Onsager's lower bound for Hg⁵⁺

The mercury ion Hg⁵⁺ has 75 electrons and a fixed nucleus, with H = Σᵢ(−½∇ᵢ² − 80/rᵢ) + W (continuum, nonrelativistic, atomic units), where W sums 1/rᵢⱼ over 2775 pairs. Bound its lowest energy E by replacing W with a one-electron potential.

Bounds are rounded outwards (lower ones down, upper ones up). Gaps and percentages come from the printed numbers.

The Hartree–Fock determinant [Xe] 4f¹⁴ 5d⁷ ⁴F gives E ≤ −18402. Its repulsion, 6843, is a spherical Hartree energy of 7186 less X = 343 for exchange and self-interaction. Dropping W leaves hydrogenic shells with 2, 8, 18, 32 and 15 electrons, so E ≥ −80²(2/2 + 8/8 + 18/18 + 32/32 + 15/50) = −27520.

Smear each electron into a unit cloud ∝ exp(−|x − xᵢ|²/s²). By Newton's theorem two clouds repel by at most 1/rᵢⱼ, and the 75 clouds minus any screening charge σ have positive Coulomb energy, a square that we drop. If σ is a sum of Gaussians with charges q and radii a,

W ≥ Σᵢu(rᵢ) − D,  u(r) = Σq erf(r/√(a² + s²))/r − 1/(√(2π)s),  D = ΣΣqq′/√(π(a² + a′²)).

The electrons are now independent, so E is at least the sum of the 75 lowest levels of −½∇² − 80/r + u, less D. One Gaussian, with q = 57.1, a = 0.22 and s = 0.063, makes u = 57.1 erf(r/√0.052369)/r − 1/(0.063√(2π)) and D = 57.1²/(0.22√(2π)) ≤ 5912.35. Sturm counts bound the levels from below, per electron: 1s² −2925.63, 2s² −536.02, 2p⁶ −532.90, 3s² −130.07, 3p⁶ −124.78, 3d¹⁰ −113.28, 4s² −44.28, 4p⁶ −40.98, 4d¹⁰ −34.09, 5s² −25.93, 5p⁶ −24.59, 4f¹⁴ −23.93, 5d⁷ −21.92, so E ≥ −13625.52 − 5912.35 ≥ −19538.

Mean radii run from 0.019 to 1.3, so let each electron take, at each r, the allowed s that makes u largest. Each row refits the parameters (the first four rows start from the later ones), and its gap is measured from −18402.

Gaussians in σ | total charge | allowed widths | E ≥ | gap | gap/X | seconds
1 | 57.1 | 0.063 | −19538 | 1136 | 3.31 | 1
5 | 74.6 | 0.05 | −19108 | 706 | 2.06 | 1
4 | 75.1 | 0.03, 0.1 | −18862 | 460 | 1.34 | 2
5 | 75 | 0.022, 0.052, 0.14 | −18800 | 398 | 1.16 | 2
1 | 55.7 | all | −19322 | 920 | 2.68 | 1
2 | 69 | all | −18798 | 396 | 1.15 | 1
3 | 72.3 | all | −18747 | 345 | 1.01 | 2
4 | 74.6 | all | −18736 | 334 | 0.974 | 3
5 | 75 | all | −18734 | 332 | 0.968 | 4

Of the first row's gap, more Gaussians alone remove 38%, free widths alone 19%, and both 71%.

With the single width 0.05, (q, a) = (0.8, 0.049), (4.6, 0.063), (16.2, 0.12), (33.7, 0.35), (19.3, 0.93) gives D ≤ 6735.13 and, per electron, the lower bounds 1s² −2862.29, 2s² −495.59, 2p⁶ −486.56, 3s² −121.81, 3p⁶ −114.60, 3d¹⁰ −98.12, 4s² −33.08, 4p⁶ −29.67, 4d¹⁰ −22.70, 5s² −13.23, 4f¹⁴ −13.05, 5p⁶ −12.10, 5d⁷ −10.23, so E ≥ −12372.09 − 6735.13 ≥ −19108.

The last row's (q, a) = (1.6, 0.018), (5.7, 0.05), (15.1, 0.13), (32.2, 0.34), (20.4, 0.9) gives D ≤ 7135.16 (the unrounded sum of self-energies near 56.7, 259, 700, 1217, 184 and cross terms near 194, 208, 171, 40.9, 697, 603, 146, 1507, 382, 770). At a few radii, with one term for each Gaussian and the smeared electron's self-energy last, adding the terms as rounded:

r | best s | u(r) | screened charge 80 − ru
0.01 | 0.013 | 76 + 123 + 130 + 107 + 26 − 31 = 431 | 75.7
0.03 | 0.018 | 48 + 109 + 128 + 106 + 26 − 22 = 395 | 68.2
0.1 | 0.038 | 16.0 + 55.6 + 106.2 + 103.3 + 25.4 − 10.5 = 296.0 | 50.4
0.3 | 0.090 | 5.3 + 19.0 + 50.0 + 82.9 + 24.5 − 4.4 = 177.3 | 26.8
1 | 0.32 | 1.60 + 5.70 + 15.10 + 32.12 + 17.57 − 1.25 = 70.84 | 9.2
3 | 1.2 | 0.53 + 1.90 + 5.03 + 10.73 + 6.77 − 0.33 = 24.63 | 6.1

Its lowest levels, beside those of the bare nucleus:

subshell | electrons | −80²/2n² | level ≥ | running sum
1s | 2 | −3200 | −2784.85 | −5569.70
2s | 2 | −800 | −473.02 | −6515.74
2p | 6 | −800 | −456.69 | −9255.88
3s | 2 | −356 | −114.81 | −9485.50
3p | 6 | −356 | −106.81 | −10126.36
3d | 10 | −356 | −91.55 | −11041.86
4s | 2 | −200 | −27.60 | −11097.06
4p | 6 | −200 | −24.03 | −11241.24
4d | 10 | −200 | −17.34 | −11414.64
4f | 14 | −200 | −8.19 | −11529.30
5s | 2 | −128 | −6.64 | −11542.58
5p | 6 | −128 | −5.41 | −11575.04
5d | 7 | −128 | −3.34 | −11598.42

So E ≥ −11598.42 − 7135.16 ≥ −18734, and the gap of 332 is 1.8% of the upper bound's size and 4.9% of the repulsion. Deleting each Gaussian in turn, without refitting, costs 59, 360, 1089, 1648 and 210.

Evaluating each step in the determinant splits the gap (uncertified):

source | first row | last row
smearing | 455 | 143
square: clouds about their spherical mean | 265 | 184
square: that mean minus σ | 327 | 1
the rest: orbital relaxation, mesh and rounding | 89 | 4

The hole energy, u minus the potential of σ, stands in for exchange. Per electron:

orbital | ⟨r⟩ | s there | exchange | hole energy | ratio
1s | 0.019 | 0.015 | −28.1 | −42.7 | 1.5
2s | 0.080 | 0.033 | −11.6 | −20.1 | 1.7
2p | 0.067 | 0.029 | −11.5 | −22.4 | 1.9
3s | 0.20 | 0.064 | −5.84 | −10.6 | 1.8
3p | 0.19 | 0.061 | −5.70 | −11.2 | 2.0
3d | 0.17 | 0.056 | −5.53 | −11.7 | 2.1
4s | 0.44 | 0.12 | −3.09 | −5.57 | 1.8
4p | 0.44 | 0.12 | −2.93 | −5.58 | 1.9
4d | 0.45 | 0.13 | −2.64 | −5.46 | 2.1
4f | 0.47 | 0.13 | −2.16 | −5.08 | 2.4
5s | 0.99 | 0.31 | −1.14 | −2.30 | 2.0
5p | 1.1 | 0.35 | −0.991 | −2.15 | 2.2
5d | 1.3 | 0.43 | −0.739 | −1.74 | 2.4

Summed over the determinant's electrons, hole energies overshoot exchange by 29, 82, 104, 90 and 16 in shells n = 1, 2, 3, 4 and 5. The gap is 108 times the 5d orbital's binding energy, 3.06, far too coarse for ionization energies.